A one-dimensional cluster A₂BC with contact forces

The real line holds two bosons A of mass 2, one particle B of mass 1 and one particle C of mass 4. H = Σpᵢ²/2mᵢ + Σgᵢⱼδ(xᵢ − xⱼ) over six pairs (ħ = 1), where g(AA) = −4, g(AB) = −1, g(AC) = −1 and g(BC) = 1. Is A₂BC stable, and where is the bottom E of its spectrum?

Decimal bounds, including those on the margin of stability, are rounded outwards (lower ones down, upper ones up). Percentages come from the printed bounds.

A pair of reduced mass μ has the cusp exp(−κ|x|), with κ = −μg: κ(AA) = 4 × 1 = 4, κ(AB) = 1 × 2/3 = 2/3, κ(AC) = 1 × 4/3 = 4/3 and κ(BC) = −1 × 4/5 = −4/5. So A₂ is bound at −½ × 4 × 4 = −8, AB is bound at −½ × 2/3 × 1 = −1/3 and AC is bound at −½ × 4/3 × 1 = −2/3.

Hall–Post: the internal kinetic energy is the sum of the pairs' relative ones with weights (mᵢ + mⱼ)/9, and each weight divides that pair's energy. Dropping the BC repulsion leaves E ≥ −8/(4/9) − 2 × (1/3)/(1/3) − 2 × (2/3)/(2/3) = −22.

Barta: E is at least the least Hψ/ψ of any positive ψ. The product ψ of the six cusps cancels every δ, and decays in each gap at the rate a = Σκ of the pairs spanning it. With vᵢ = −∂ᵢ ln ψ/mᵢ, the six orderings up to reflection have
ordering | a | v | Hψ/ψ = −Σ½mv² | probability, rounded to sum to 1
AABC | 6, 4, 28/15 | −3, 1, 32/15, 7/15 | −9 − 1 − 512/225 − 98/225 = −572/45 | 0.0593
AACB | 6, 4, 8/15 | −3, 1, 13/15, 8/15 | −9 − 1 − 338/225 − 32/225 = −524/45 | 0.2077
ABAC | 6, 26/5, 28/15 | −3, 4/5, 5/3, 7/15 | −9 − 8/25 − 25/9 − 98/225 = −188/15 | 0.0457
ABCA | 6, 26/5, 6 | −3, 4/5, −1/5, 3 | −9 − 8/25 − 2/25 − 9 = −92/5 | 0.0142
ACAB | 6, 26/5, 8/15 | −3, 1/5, 7/3, 8/15 | −9 − 2/25 − 49/9 − 32/225 = −44/3 | 0.1597
BAAC | 8/15, 26/5, 28/15 | −8/15, −7/3, 5/3, 7/15 | −32/225 − 49/9 − 25/9 − 98/225 = −44/5 | 0.5134
The least value, in ABCA, proves E ≥ −92/5 = −18.4000. The probabilities go as 1/Πa, and averaging with their unrounded values gives E ≤ −26786/2465 ≤ −10.8665.

The v need not be a gradient. Squaring ∂ᵢ + mᵢvᵢ proves E ≥ −max Σ½mv² whenever the separation speeds of two neighbours, before and after their exchange, add up to at least −2g: 8 for AA, 2 for AB, 2 for AC and −2 for BC. The optimum rounds to this, with v reversed and negated in mirror images.
ordering | v | Σ½mv²
AABC | −2.81, 1.19, 2, 0.3 | 11.4922
AACB | −2.98, 1.02, 0.85, 0.55 | 11.51705
ABAC | −2.93, 0.15, 1.34, 0.75 | 11.51675
ABCA | −2.34, 0.78, −0.22, 2.37 | 11.4935
ACAB | −2.54, −0.05, 2.12, 1 | 11.451
BAAC | −1.49, −2.57, 1.43, 0.94 | 11.52705
In BAAC, for instance, BA has −1.08 + 3.08 = 2 with ABAC, AA has 2 × 4 = 8 and AC has −0.49 + 2.49 = 2 with BACA. Hence E ≥ −11.52705.

For an upper bound, let the rate in a gap depend freely on the two groups that it separates: a = 5.8 for A–ABC, 0.98 for B–A₂C, 2.9 for C–A₂B, 4.2 for A₂–BC and 5.7 for AB–AC.
ordering | probability, rounded to sum to 1 | v | Σ½mv² | contacts Σga
AABC | 0.0862 | −2.9, 0.8, 1.3, 0.725 | 10.95 | −23.2 − 4.2 + 2.9 = −24.5
AACB | 0.2550 | −2.9, 0.8, 0.805, 0.98 | 10.83 | −23.2 − 4.2 + 0.98 = −26.42
ABAC | 0.0635 | −2.9, 0.1, 1.4, 0.725 | 11.43 | −5.8 − 5.7 − 2.9 = −14.4
ABCA | 0.0317 | −2.9, 0.1, −0.025, 2.9 | 16.83 | −5.8 + 5.7 − 5.8 = −5.9
ACAB | 0.1879 | −2.9, 0.025, 2.36, 0.98 | 14.46 | −5.8 − 5.7 − 0.98 = −12.48
BAAC | 0.3757 | −0.98, −2.36, 1.4, 0.725 | 9.061 | −0.98 − 22.8 − 2.9 = −26.68
The unrounded entries give E ≤ −11.2339, and sums of 3, 8 and 24 such functions, with identical particles told apart and then symmetrized, give −11.2838, −11.3187 and −11.3330 (1.5 s).

Against E ≤ −11.3330, relative gaps are 94% for Hall–Post, 62% for Barta and 1.5% for the unrounded v, whose bound is −11.5020 (20 ms). Dropping the BC repulsion lowers that to −12.249. Uncertified, the optimum's multipliers (and the trial state) give probability 0.279 (0.338) to BAAC, 0.276 (0.274) to AACB and 0.206 (0.199) to ACAB, the trial state's three likeliest orderings, while ⟨δ⟩ is 4.19 (4.18) for AA, 1.02 (0.95) for AB, 2.34 (2.35) for AC and 0.48 (0.63) for BC.

The same bound on the fragments gives thresholds of at least −10.8072 for B + A₂C, at least −9.3509 for C + A₂B, −8 for A₂ + BC, −1 for AB + AC and at least −0.8743 for A + ABC. So A₂BC is stable, by at least 0.5258, or about 4.6% of |E|.